How much charge puts ClLi¹⁹⁺'s 1sσ level at −200?

An electron in ℝ³ has H = −½Δ − λ(17/r_A + 3/r_B) in atomic units, with A and B fixed 0.15 apart. 1sσ is the lowest level with axial angular momentum 0. We enclose the coupling λ at which its energy is −200.

Bounds are rounded outwards (lower ones down, upper ones up), and the denominator ⟨P·WP⟩ is rounded down. Gaps come from the printed bounds.

Put ξ = (r_A+r_B)/0.15, η = (r_B−r_A)/0.15 and ψ = e^(−1.5ξ)P(ξ,η). Times 2r_Ar_B, the equation becomes LP = λWP, with W = 3ξ + 2.1η ≥ 0.9 and
LP = −(ξ²−1)(P_ξξ − 3P_ξ) − 2ξ(P_ξ − 1.5P) − (1−η²)(P_ηη − 2.25P) + 2ηP_η.
L is symmetric for the weight e^(−3ξ), under which ξ and η are independent, with ⟨ξ⟩ = 4/3, ⟨ξ²⟩ = 17/9, ⟨η²⟩ = 1/3, ⟨η⁴⟩ = 1/5, ⟨η⁶⟩ = 1/7, ⟨η⁸⟩ = 1/9 and ⟨η¹⁰⟩ = 1/11.

λ is the lowest eigenvalue of this problem, and Temple's bound needs a floor ρ under the second. The values of 1/λ are the eigenvalues of the attraction relative to −½Δ + 200. For one charge Z they are (1/20)Z times 1 (once), 1/2, 1/3, …, from hydrogen's levels at m = 0. By Weyl's inequality, the sum's second is at most A's second plus B's first. So 1/λ₂ ≤ (17/20)(1/2) + (3/20)(1), and ρ = 40/23 will do. Adding the two top ones already gives λ ≥ 1.

L acts as
L(1) = 2.25 + 3ξ − 2.25η²,
L(η) = 4.25η + 3ξη − 2.25η³,
L(η²) = −2 + 8.25η² + 3ξη² − 2.25η⁴,
L(η³) = −6η + 14.25η³ + 3ξη³ − 2.25η⁵,
so P = 3 + 4η + 3η² + η³ has LP = 0.75 + 9ξ + 11η + 12ξη + 18η² + 9ξη² + 5.25η³ + 3ξη³ − 6.75η⁴ − 2.25η⁵ and WP = 9ξ + 6.3η + 12ξη + 8.4η² + 9ξη² + 6.3η³ + 3ξη³ + 2.1η⁴.
Then ⟨P·LP⟩/⟨P·WP⟩ ≈ 140.643/126.704, the mean, is between 1.11 and 1.1101, so λ ≤ 1.1101. The residual f = LP − 1.11WP is
0.75 − 0.99ξ + 4.007η − 1.32ξη + 8.676η² − 0.99ξη² − 1.743η³ − 0.33ξη³ − 9.081η⁴ − 2.25η⁵.
Averaged over η, f² is about 5.631 − 6.934ξ + 2.600ξ², and its exact coefficients give ⟨f²⟩ ≤ 1.30. The variance is at most ⟨f²/W⟩/⟨P·WP⟩, and W ≥ 0.9 puts that under 1.30/(0.9×126.704) ≤ 0.0115. Temple's bound, mean − variance/(ρ − mean), is λ ≥ 1.11 − 0.0115/(40/23 − 1.1101) ≥ 1.091.

Goerisch's device recovers what W ≥ 0.9 wastes: for any polynomial w, ⟨f²/W⟩ ≤ 2⟨fw⟩ − ⟨Ww²⟩ + ⟨(f−Ww)²⟩/0.9. From 1.45 at w = 0, the best w of degrees (0,1) in ξ and η gives 1.44 (λ ≥ 1.0919), (1,2) gives 1.06 (λ ≥ 1.0967), (1,4) gives 0.278 (λ ≥ 1.1065), (2,6) gives 0.255 (λ ≥ 1.1068) and (4,8) gives 0.251 (λ ≥ 1.1068).

At w = 0, dropping any term but the 3 from 3 + 4η + 3η² + η³ leaves only λ ≤ 1.30 without 4η, [0.33, 1.18] without 3η² and [0.99, 1.12] without η³.

Lehmann's method maximizes Temple's bound over all P of given degrees in ξ and η, still with ρ = 40/23. The small w has the same degrees as P, and the large w, which the gap refers to, one more in ξ and two more in η. Each row raises whichever degree turns out to help more.
degrees | λ ≥ (small w) | λ ≥ (large w) | λ ≤ | gap/λ | time
(0,0) | none | 0.716 | 1.375 | 59% | 2 ms
(0,1) | 0.798 | 1.040 | 1.158 | 11% | 3 ms
(0,2) | 1.064 | 1.095 | 1.114 | 1.7% | 4 ms
(0,3) | 1.1007 | 1.1069 | 1.1097 | 0.25% | 6 ms
(0,4) | 1.10535 | 1.10850 | 1.10940 | 0.081% | 8 ms
(1,4) | 1.10870 | 1.10897 | 1.10911 | 0.013% | 20 ms
(1,5) | 1.108913 | 1.109053 | 1.109099 | 0.0041% | 30 ms
(2,5) | 1.1090702 | 1.1090856 | 1.1090921 | 0.00059% | 70 ms
(3,5) | 1.1090834 | 1.1090887 | 1.1090918 | 0.00028% | 0.1 s

By scaling, charges 17 and 3 at the distance 0.15λ have the energy (−200)/λ². By the virial theorem, distance times energy falls as they part, so ClLi¹⁹⁺ at 0.15 has 1sσ above (−200)/1.109088 ≥ −180.4.